Thermal magnetization of the spin-½ anisotropic XY antiferromagnet in a field on the chain at T = 6

The infinite chain has a site at each integer. Bonds join sites that differ by 1. Each site has Pauli matrices X, Y, Z, and H is the sum of 2 XᵢXⱼ + YᵢYⱼ over bonds and −3 Zᵢ over sites. Bound ⟨Z₁⟩, where spin 1 is on the site at 0, in any equilibrium state at temperature T = 6 that has all of H's symmetries.

Bounds are rounded outwards (lower ones down, upper ones up), unless marked "about". Gaps come from the printed numbers.

In equilibrium no local operator a can lower the free energy, which gives the energy–entropy balance ⟨a†[H,a]⟩/T ≥ ⟨a†a⟩ ln(⟨a†a⟩/⟨aa†⟩). The right side is convex, and so at least its tangent (1 + t)⟨a†a⟩ − c⟨aa†⟩ whenever c ≥ eᵗ.

Let spins 2, 3 and 4 be those at positions 1, −1 and 2. Then [H, X₁] = −2iZ₁Y₂ − 2iZ₁Y₃ − 6iY₁ and [H, Z₁] = −4iY₁X₂ − 4iY₁X₃ + 2iX₁Y₂ + 2iX₁Y₃, and so on. Symmetry, with complex conjugation, reduces the averages needed below to m₁ = ⟨Z₁⟩, m₂ = ⟨Z₁Z₂⟩, m₃ = ⟨Y₁Y₂⟩, m₄ = ⟨Z₁Y₂Y₃⟩, m₅ = ⟨Z₁X₂X₃⟩, m₆ = ⟨X₁X₂⟩, m₇ = ⟨Y₂Y₃⟩, m₈ = ⟨Y₁Y₂Z₃⟩, m₉ = ⟨X₂X₃⟩ and m₁₀ = ⟨X₁X₂Z₃⟩. Each inequality is scaled to whole numbers.

For a lower bound:
a = Z₂ − X₁X₂ + Z₁ has ⟨a†a⟩ = 3 + 2m₂, ⟨aa†⟩ = 3 + 2m₂ and ⟨a†[H,a]⟩ = 8m₁ − 16m₃ − 4m₄ − 8m₅, and with t = 0, c = 1 gives 2m₁ − 4m₃ − m₄ − 2m₅ ≥ 0.
a = Z₂ − X₁X₂ − Y₁Y₂ + Z₁Z₂ has ⟨a†a⟩ = 4 + 2m₁ − 2m₂ + 2m₃ + 2m₆, ⟨aa†⟩ = 4 + 2m₁ − 2m₂ + 2m₃ + 2m₆ and ⟨a†[H,a]⟩ = −12m₃ − 4m₄ − 8m₅ − 24m₆ − 8m₇ − 4m₈ − 16m₉ − 8m₁₀, and with t = 0, c = 1 gives −3m₃ − m₄ − 2m₅ − 6m₆ − 2m₇ − m₈ − 4m₉ − 2m₁₀ ≥ 0.
a = X₂ + iY₂ − X₁Z₂ − iY₁Z₂ has ⟨a†a⟩ = 4 − 4m₁ − 2m₃ − 2m₆, ⟨aa†⟩ = 4 + 4m₁ + 2m₃ + 2m₆ and ⟨a†[H,a]⟩ = −12 + 12m₁ − 12m₆ + 4m₇ + 4m₈ + 8m₉ + 8m₁₀, and with t = 1/8, c = 17/15 gives −118 + 662m₁ + 271m₃ + 151m₆ + 40m₇ + 40m₈ + 80m₉ + 80m₁₀ ≥ 0.
a = X₂ + iY₂ − X₁ + Z₁X₂ has ⟨a†a⟩ = 4 − 2m₂ − 2m₆, ⟨aa†⟩ = 4 + 4m₁ + 2m₂ − 2m₆ and ⟨a†[H,a]⟩ = −12 + 12m₁ + 8m₂ − 8m₃ + 4m₄ − 4m₆ − 4m₈, and with t = −1/8, c = 23/26 gives −306 + 864m₁ + 757m₂ − 208m₃ + 104m₄ − 107m₆ − 104m₈ ≥ 0.
a = X₂ + iY₂ − X₁ − iY₁ has ⟨a†a⟩ = 4 − 4m₁ − 2m₃ − 2m₆, ⟨aa†⟩ = 4 + 4m₁ − 2m₃ − 2m₆ and ⟨a†[H,a]⟩ = −24 + 36m₁ − 12m₂ + 4m₃ + 4m₄ + 8m₅ − 4m₆, and with t = −1/4, c = 11/14 gives −162 + 510m₁ − 84m₂ + 25m₃ + 28m₄ + 56m₅ − 31m₆ ≥ 0.
Added with weights 358, 133, 7, 2, 18, these make −4354 + 16258m₁ + 2m₂ + 100m₃ + 221m₄ + 26m₅ − 513m₆ + 14m₇ − 61m₈ + 28m₉ + 294m₁₀ ≥ 0. As no m exceeds 1 in size, m₁ ≥ 3095/16258, about 0.190.

For an upper bound:
a = X₂ − iY₂ − X₁ + iY₁ has ⟨a†a⟩ = 4 + 4m₁ − 2m₃ − 2m₆, ⟨aa†⟩ = 4 − 4m₁ − 2m₃ − 2m₆ and ⟨a†[H,a]⟩ = 24 + 12m₁ − 12m₂ − 20m₃ − 4m₄ − 8m₅ − 28m₆, and with t = 1, c = 11/4 gives 42 − 102m₁ − 12m₂ − 29m₃ − 4m₄ − 8m₅ − 37m₆ ≥ 0.
a = X₂ − iY₂ + X₁ − iY₁ has ⟨a†a⟩ = 4 + 4m₁ + 2m₃ + 2m₆, ⟨aa†⟩ = 4 − 4m₁ + 2m₃ + 2m₆ and ⟨a†[H,a]⟩ = 24 + 36m₁ + 12m₂ + 4m₃ + 4m₄ + 8m₅ − 4m₆, and with t = 3/2, c = 9/2 gives 18 − 33m₁ + 3m₂ + 7m₃ + m₄ + 2m₅ + 5m₆ ≥ 0.
Added with weights 1, 4, these make 114 − 234m₁ − m₃ − 17m₆ ≥ 0. As no m exceeds 1 in size, m₁ ≤ 22/39, about 0.564.

Imposing this for every a on k connected sites, at 12 equally spaced t up to ±1.375, with stationarity and positive density matrices on k + 1 sites, is a semidefinite program. Gaps are relative to a 14-site cluster's uncertified 0.42.
k | shapes of k sites | unknown averages | m₁ ≥ | m₁ ≤ | gap | time
1 | 1 | 4 | 0.026 | 0.568 | 129% | 0.2 s
2 | 1 | 12 | 0.327 | 0.501 | 41% | 0.1 s
3 | 1 | 37 | 0.366 | 0.470 | 25% | 0.6 s
4 | 1 | 123 | 0.384 | 0.454 | 17% | 29 s

At k = 3, the range is [−0.975, 0.975] without the balance inequalities, [0.366, 0.715] with only the negative t, [0.277, 0.470] with only the positive t, and [0.364, 0.477] with four t up to ±1.125. Leaving out stationarity gives [0.362, 0.473]. At other temperatures, with the t spaced to suit, it is [0.119, 0.128] at T = 24, [0.219, 0.255] at T = 12, [0.506, 0.703] at T = 3 and [0.588, 0.844] at T = 3/2.